The magnetization curve of a spin-½ Heisenberg strip with three sites and three squares per cell

Each cell n ∈ ℤ has spins aₙ, bₙ and cₙ of length ½ (ħ = 1), and

H = H₀ − h Sᶻ_total, with H₀ = Σₙ [aₙ·bₙ + 0.25 (aₙ·cₙ + bₙ·bₙ₊₁ + bₙ·cₙ₊₁ + cₙ·bₙ₊₁)].

Bound M, the ground state's Sᶻ per cell, for h ≥ 0.

Bounds on energies, M and h are rounded outwards (lower ones down, upper ones up). Widths come from the printed bounds.

Let e(h) be the ground-state energy per cell. At h = 1, the translates of

K = 0.5 a₁·b₁ + 0.5 a₂·b₂ + 0.125 a₁·c₁ + 0.125 a₂·c₂ + 0.25 b₁·b₂ + 0.25 b₁·c₂ + 0.25 c₁·b₂ − 0.5 aᶻ₁ − 0.5 aᶻ₂ − 0.5 bᶻ₁ − 0.5 bᶻ₂ − 0.5 cᶻ₁ − 0.5 cᶻ₂

add up to H. The lowest sectors of K begin at −0.912 for total Sᶻ = 0 (20 states), −1.319 for 1 (15), −1.296 for 2 (6) and −1 for 3 (1). So e(1) ≥ −1.319.

Below, L ≤ e comes in the same way from clusters of up to ten spins, with the best added operator that cancels between translates. These are separate certificates, which are not printed, and L(1) = −1.2882 improves on the bound from K. A matrix-product state with ⟨H₀⟩ ≤ ε and magnetization m (both rounded safely) gives e ≤ U = ε − hm, rounded up. Reversing all spins shows that M ≥ 0 for h > 0. A ground state at h is a trial state at h′, so (h′ − h)M ≤ U(h) − L(h′), and the best h′ on each side gives the last column. A cluster certificate proves M = 1.5 for h > 1.592.

h | ε | m | U | L | proved M
0 | −0.8471 | 0 | −0.8471 | −0.8561 | within ±0.21
0.2 | −0.7866 | 0.5 | −0.8866 | −0.8889 | 0.15 to 0.51
0.4 | −0.7866 | 0.5 | −0.9866 | −0.988 | 0.488 to 0.503
0.6 | −0.78661 | 0.5 | −1.0866 | −1.08762 | 0.4942 to 0.5040
0.8 | −0.78661 | 0.5 | −1.18661 | −1.18751 | 0.496 to 0.508
1 | −0.7515 | 0.535 | −1.2865 | −1.2882 | 0.49 to 0.82
1.2 | −0.3377 | 0.919 | −1.4405 | −1.4492 | 0.76 to 1.07
1.4 | −0.0599 | 1.1329 | −1.6459 | −1.6541 | 0.98 to 1.28
1.6 | 0.5 | 1.5 | −1.9 | −1.9 | 1.5

The trial energy −0.78661 − 0.5h exceeds L(0.2) by at most 0.00229 and L(1) by at most 0.00159, so 0.5 − 0.00229/(h − 0.2) ≤ M ≤ 0.5 + 0.00159/(1 − h) in between. For 0.35 ≤ h ≤ 0.65, this keeps M within 0.484 to 0.505, where 1/2 is 1/3 of saturation. The trial state at h = 0.6 has, averaged over n, ⟨aᶻₙ⟩ = 0.069, ⟨bᶻₙ⟩ = −0.041, ⟨cᶻₙ⟩ = 0.471, ⟨aₙ·bₙ⟩ = −0.709, ⟨aₙ·cₙ⟩ = −0.042, ⟨bₙ·bₙ₊₁⟩ = −0.068, ⟨bₙ·cₙ₊₁⟩ = −0.100 and ⟨cₙ·bₙ₊₁⟩ = −0.100.

At h = 0.6, the rows 0.2 and 1 give (−0.8889 + 1.0866)/0.4 ≤ M ≤ (−1.0866 + 1.2882)/0.4. That interval depends on the cluster (a run of sites in the order a₁, b₁, c₁, a₂, …) as follows.

best of up to three clusters of each length, by the sum of both L | L(0.2) | L(1) | M(0.6) | width, as a part of saturation | time
b₁…c₂ | −1.004 | −1.344 | 0.20 to 0.65 | 30% | 0.08 s
a₁…c₂ | −0.919 | −1.319 | 0.41 to 0.59 | 12% | 0.1 s
a₁…a₃ | −0.912 | −1.297 | 0.436 to 0.526 | 6.0% | 0.2 s
b₁…c₃ | −0.8903 | −1.2914 | 0.490 to 0.512 | 1.5% | 0.6 s
b₁…a₄ | −0.8901 | −1.2902 | 0.491 to 0.509 | 1.2% | 1 s
first table (up to 10 spins) | −0.8889 | −1.2882 | 0.4942 to 0.5040 | 0.65% | 14 s

The rounded table can't prove an exactly flat plateau, but it limits how wide one can be. A state of magnetization M has ⟨H₀⟩ ≥ L + hM for every row of the first table. To be a ground state it must lie at or below every trial energy, which is possible only between the fields listed here for chosen values of M.

M | ⟨H₀⟩ ≥ | lowest h | highest h
0 | −0.8561 | 0 | (−0.78661 + 0.8561)/0.5 ≤ 0.14
1/2 | −0.78751 | (−0.78751 + 0.8471)/0.5 ≥ 0.11 | (−0.7515 + 0.78751)/(0.535 − 0.5) ≤ 1.03
1 | −0.2492 | (−0.2492 + 0.3377)/(1 − 0.919) ≥ 1.09 | (−0.0599 + 0.2492)/(1.1329 − 1) ≤ 1.43